Two-electron density-matrix bounds for quartet KC, (5e, 8o)

The bond length is set to 2.55 Å. H is the Coulomb Hamiltonian of 5 electrons in the 8 natural orbitals of a ⁴A₂ CASSCF/def2-SVP solution, with 10 inner orbitals (6 a₁, 2 b₁, 2 b₂) kept full. This finite model is defined by its integrals in double precision, and its lower bounds say nothing about the continuum.

Orbitals (C2v labels; outer means beyond the valence shells):
1 (a₁): C 2sσ
2 (a₁): C 2pσ
3 (b₁), 4 (b₂): C 2pπ
5 (a₁): partly outer C sσ
6 (b₁), 7 (b₂): outer C pπ
8 (a₁): outer C pσ

The determinant Φ with occupations |21110000⟩ and unpaired spins up lies at −636.7720 hartree. E is H's lowest quartet eigenvalue, in millihartree (mEh) from there, and −E will be called the correlation energy. How closely does each positivity condition bound E, and what does it forbid?

Energy bounds are rounded outwards (lower ones down, upper ones up). The gaps and percentages that follow come from the printed numbers, and are rounded down where marked ≥.

⟨H⟩ is linear in the one- and two-electron density matrices (the moments), so its minimum under conditions that every state obeys is a lower bound, here certified in interval arithmetic. The minimizing moments are called the optimum. With annihilators a, occupations n = a†a and their total N, ⟨B†B⟩ ≥ 0 for any linear combination B of monomials aa (D), a†a† (Q) or a†a (G). For aaa (T1) or a†aa (T2), the three-electron terms cancel in ⟨B†B + BB†⟩ ≥ 0. With S_z = S = 3/2, the sum rules are ⟨X(N↑ − 4)⟩ = ⟨X(N↓ − 1)⟩ = ⟨XS₊⟩ = 0 for X = 1 or a†a. They fix 6 ↑↑, 4 ↑↓ and 0 ↓↓ electron pairs, and 6, 28 and 21 hole pairs. The 876 distinct moments fill blocks of these sizes.
operators | A₁ | A₂ | B₁ | B₂
D, Q, ΔS_z = 0 | 24 | 8 | 16 | 16
D, Q, ΔS_z = ±1 | 8 | 4 | 8 | 8
G, ΔS_z = 0 | 48 | 16 | 32 | 32
G, ΔS_z = ±1 | 24 | 8 | 16 | 16
T1, ΔS_z = ±1/2 | 64 | 48 | 56 | 56
T1, ΔS_z = ±3/2 | 12 | 16 | 14 | 14
T2, ΔS_z = ±1/2 | 224 | 144 | 184 | 184
T2, ΔS_z = ±3/2 | 64 | 48 | 56 | 56

H couples Φ by V = 97 mEh to a function with occupations |11011100⟩ that lies Δ = 1317 above it, so those two alone reach about Δ/2 − √(V² + Δ²/4) = −7.1. Full CI (144 ⁴A₂ functions) gives a state Ψ with the leading weights |21110000⟩ 0.969, |11011100⟩ 0.0040, |11101010⟩ 0.0040, |21000110⟩ 0.0030, |11111000⟩ 0.0028, |10111001⟩ 0.0026 and occupations 1.971, 0.991, 0.991, 0.991, 0.021, 0.013, 0.013, 0.010. Ψ proves E ≤ −44.1013 and is numerically exact, so a lower bound's gap to that is its own slack. Among cheaper upper bounds, CISD (59 functions) gives −43.12, CISDT (116 functions) gives −43.46 and CISDTQ (142 functions) gives −44.0915, with excitations counted by orbital occupations.

In the ladder, Pauli caps each spin orbital at one electron. An eigenvalue is the least value of a condition's mean square over B with coefficients of norm 1, and the last column has those below −10⁻⁵ of the next two conditions, at each optimum.
conditions | E ≥ | gap | gap over −E | seconds | eigenvalues
D | −898 | 853.8987 | 1936% | 0.8 | Q −1.0, G −2.3
D+Pauli | −402 | 357.8987 | 812% | 0.9 | Q −0.89, G −2.2
DQ | −180.7 | 136.5987 | 310% | 1.4 | G −0.48, T1 −0.15
DG | −45.619 | 1.5177 | 3.4% | 2.0 | Q −0.00096, T1 −0.0030
DQG | −45.532 | 1.4307 | 3.2% | 1.9 | T1 −0.0034, T2 −0.0037
DQG+T1 | −44.596 | 0.4947 | 1.1% | 3.9 | T2 −0.00034
DQG+T2 | −44.1312 | 0.0299 | 0.068% | 17 | –
DQG+T1+T2 | −44.1312 | 0.0299 | 0.068% | 14 | –

D alone lets orbital 1 [C 2sσ] hold 2.44 electrons, and Pauli closes 58% of the D gap.

The D+Pauli optimum violates Q, for example on orbitals 1 [C 2sσ] and 3 [C 2pπ]. For B = a†₁↑a†₃↑, B†B = (1−n₁↑)(1−n₃↑) = 1 − n₁↑ − n₃↑ + n₁↑n₃↑ has the mean 0.001 in Ψ, but −0.891 in that optimum. In all, Q closes 62% of the D+Pauli gap. Imposing this inequality alone gains next to nothing. All of Q on these 2 orbitals gives E ≥ −379, or 10% of the gain from Q.

The DQ optimum violates G, for example on orbitals 1 [C 2sσ] and 3 [C 2pπ]. Take B₁ = a†₁↓a₃↓ and B₂ = a†₃↑a₁↑.
rounded mean of | Ψ | DQ
B₁†B₁ = (1−n₁↓)n₃↓ = n₃↓ − n₁↓n₃↓ | 0.002 | 0.024
B₂†B₂ = n₁↑(1−n₃↑) = n₁↑ − n₁↑n₃↑ | 0.010 | 0.000
B₁†B₂ = a†₃↓a₁↓a†₃↑a₁↑ = a†₃↑a†₃↓a₁↓a₁↑ | 0.000 | −0.074
In the last column B₂ has a mean square of about zero, which by Cauchy–Schwarz leaves no room for such a cross term. For B = B₁ + B₂, ⟨B†B⟩ = 0.024 + 0.000 − 2×0.074 = −0.124, against 0.012 in Ψ. In all, G closes 99% of the DQ gap. Imposing this 2×2 block alone gives E ≥ −176.8, or 2.9% of the gain from G. All of G on these 2 orbitals gives E ≥ −171.5, or 6.8% of that gain.

The DG optimum violates Q, for example on orbitals 3, 4 [C 2pπ] and 6, 7 [outer C pπ]. Take B₁ = a†₆↑a†₇↑ and B₂ = a†₃↑a†₄↑.
rounded mean of | Ψ | DG
B₁†B₁ = (1−n₆↑)(1−n₇↑) = 1 − n₆↑ − n₇↑ + n₆↑n₇↑ | 0.9800 | 0.9793
B₂†B₂ = (1−n₃↑)(1−n₄↑) = 1 − n₃↑ − n₄↑ + n₃↑n₄↑ | 0.0033 | 0.0027
B₁†B₂ = a₇↑a₆↑a†₃↑a†₄↑ = a†₃↑a†₄↑a₇↑a₆↑ | −0.0554 | −0.0597
In the last column the cross term's size exceeds the Cauchy–Schwarz limit √(0.9793×0.0027) = 0.0514. For B = B₁ + 13B₂, ⟨B†B⟩ = 0.9793 + 169×0.0027 − 26×0.0597 = −0.1166, against 0.0973 in Ψ. In all, Q closes 5.7% of the DG gap. Imposing this 2×2 block alone gives E ≥ −45.601, or 21% of the gain from Q. All of Q on these 4 orbitals gives E ≥ −45.601, or 21% of that gain.

The DQG optimum violates T1, for example on orbitals 1 [C 2sσ], 3 [C 2pπ], 5 [partly outer C sσ] and 6 [outer C pπ]. Take B₁ = a₆↓a₆↑a₅↑ and B₂ = a₆↑a₃↑a₁↓ (braces are anticommutators).
rounded mean of | Ψ | DQG
{B₁†, B₁} = n₅↑n₆↑n₆↓ + (1−n₅↑)(1−n₆↑)(1−n₆↓) = 1 − n₅↑ − n₆↑ − n₆↓ + n₅↑n₆↑ + n₅↑n₆↓ + n₆↑n₆↓ | 0.97965 | 0.98069
{B₂†, B₂} = n₁↓n₃↑n₆↑ + (1−n₁↓)(1−n₃↑)(1−n₆↑) | 0.00101 | 0.00033
{B₁†, B₂} = −[n₆↑ + (1−n₆↑)]a†₅↑a†₆↓a₃↑a₁↓ = −a†₅↑a†₆↓a₃↑a₁↓ | −0.02327 | −0.02445
In the last column the cross term's size exceeds the Cauchy–Schwarz limit √(0.98069×0.00033) = 0.01799. For B = B₁ + 29B₂, ⟨B†B + BB†⟩ = 0.98069 + 841×0.00033 − 58×0.02445 = −0.15988, against 0.47940 in Ψ. In all, T1 closes 65% of the DQG gap. Imposing this 2×2 block alone gains next to nothing. All of T1 on these 4 orbitals gives E ≥ −45.492, or 4.3% of the gain from T1.

The DQG optimum violates T2, for example on orbitals 1 [C 2sσ], 2 [C 2pσ] and 8 [outer C pσ]. Take B₁ = a†₁↓a₈↑a₁↑ and B₂ = a†₁↓a₈↑a₂↑.
rounded mean of | Ψ | DQG
{B₁†, B₁} = n₁↑(1−n₁↓)n₈↑ + (1−n₁↑)n₁↓(1−n₈↑) = n₁↓ − n₁↑n₁↓ + n₁↑n₈↑ − n₁↓n₈↑ | 0.0050 | 0.0037
{B₂†, B₂} = (1−n₁↓)n₂↑n₈↑ + n₁↓(1−n₂↑)(1−n₈↑) | 0.0016 | 0.0008
{B₁†, B₂} = [(1−n₁↓)n₈↑ − n₁↓(1−n₈↑)]a†₁↑a₂↑ = −(n₁↓ − n₈↑)a†₁↑a₂↑ | −0.0019 | −0.0022
In the last column the cross term's size exceeds the Cauchy–Schwarz limit √(0.0037×0.0008) = 0.0017. For B = B₁ + 2B₂, ⟨B†B + BB†⟩ = 0.0037 + 4×0.0008 − 4×0.0022 = −0.0019, against 0.0038 in Ψ. In all, T2 closes 98% of the DQG gap. Imposing this 2×2 block alone gives E ≥ −45.521, or 0.8% of the gain from T2. All of T2 on these 3 orbitals gives E ≥ −45.494, or 2.7% of that gain.

T2 closes 94% of the DQG+T1 gap. Its eigenvalue −0.00034 at that optimum belongs to B = 0.44 n₈↑a₂↑ + 0.35 a†₆↑a₈↑a₃↑ + 0.35 a†₇↑a₈↑a₄↑ − 0.27 a†₅↑a₈↑a₂↑ + 0.27 a†₅↓a₈↑a₁↓ + …

The optima's moments, here and above, are uncertified. In this selection, n with no arrow counts both spins, and S is an orbital's spin.
rounded mean of | Ψ | DQG+T1+T2 | DQG+T1 | DQG | DQ
n₁ | 1.971 | 1.971 | 1.971 | 1.969 | 1.813
n₂ | 0.991 | 0.991 | 0.991 | 0.992 | 0.965
n₃, n₄ | 0.991 | 0.991 | 0.990 | 0.990 | 0.960
n₅ | 0.021 | 0.021 | 0.022 | 0.021 | 0.098
n₆, n₇ | 0.013 | 0.013 | 0.013 | 0.014 | 0.068
n₈ | 0.010 | 0.010 | 0.010 | 0.011 | 0.069
a†₅↑a†₅↓a₁↓a₁↑ | −0.047 | −0.047 | −0.047 | −0.047 | −0.144
a†₆↑a†₆↓a₁↓a₁↑ | −0.020 | −0.020 | −0.020 | −0.020 | −0.010
a†₈↑a†₈↓a₁↓a₁↑ | −0.015 | −0.015 | −0.015 | −0.014 | −0.013
S₃·S₄ | 0.245 | 0.245 | 0.245 | 0.244 | 0.239
S₁·S₅ | −0.006 | −0.006 | −0.006 | −0.006 | 0.001

So −44.1312 ≤ E ≤ −44.1013. CISD provably holds at least 43.12/45.532 ≥ 94.7% of the correlation energy by DQG, and 43.12/44.1312 ≥ 97.7% by DQG+T1+T2.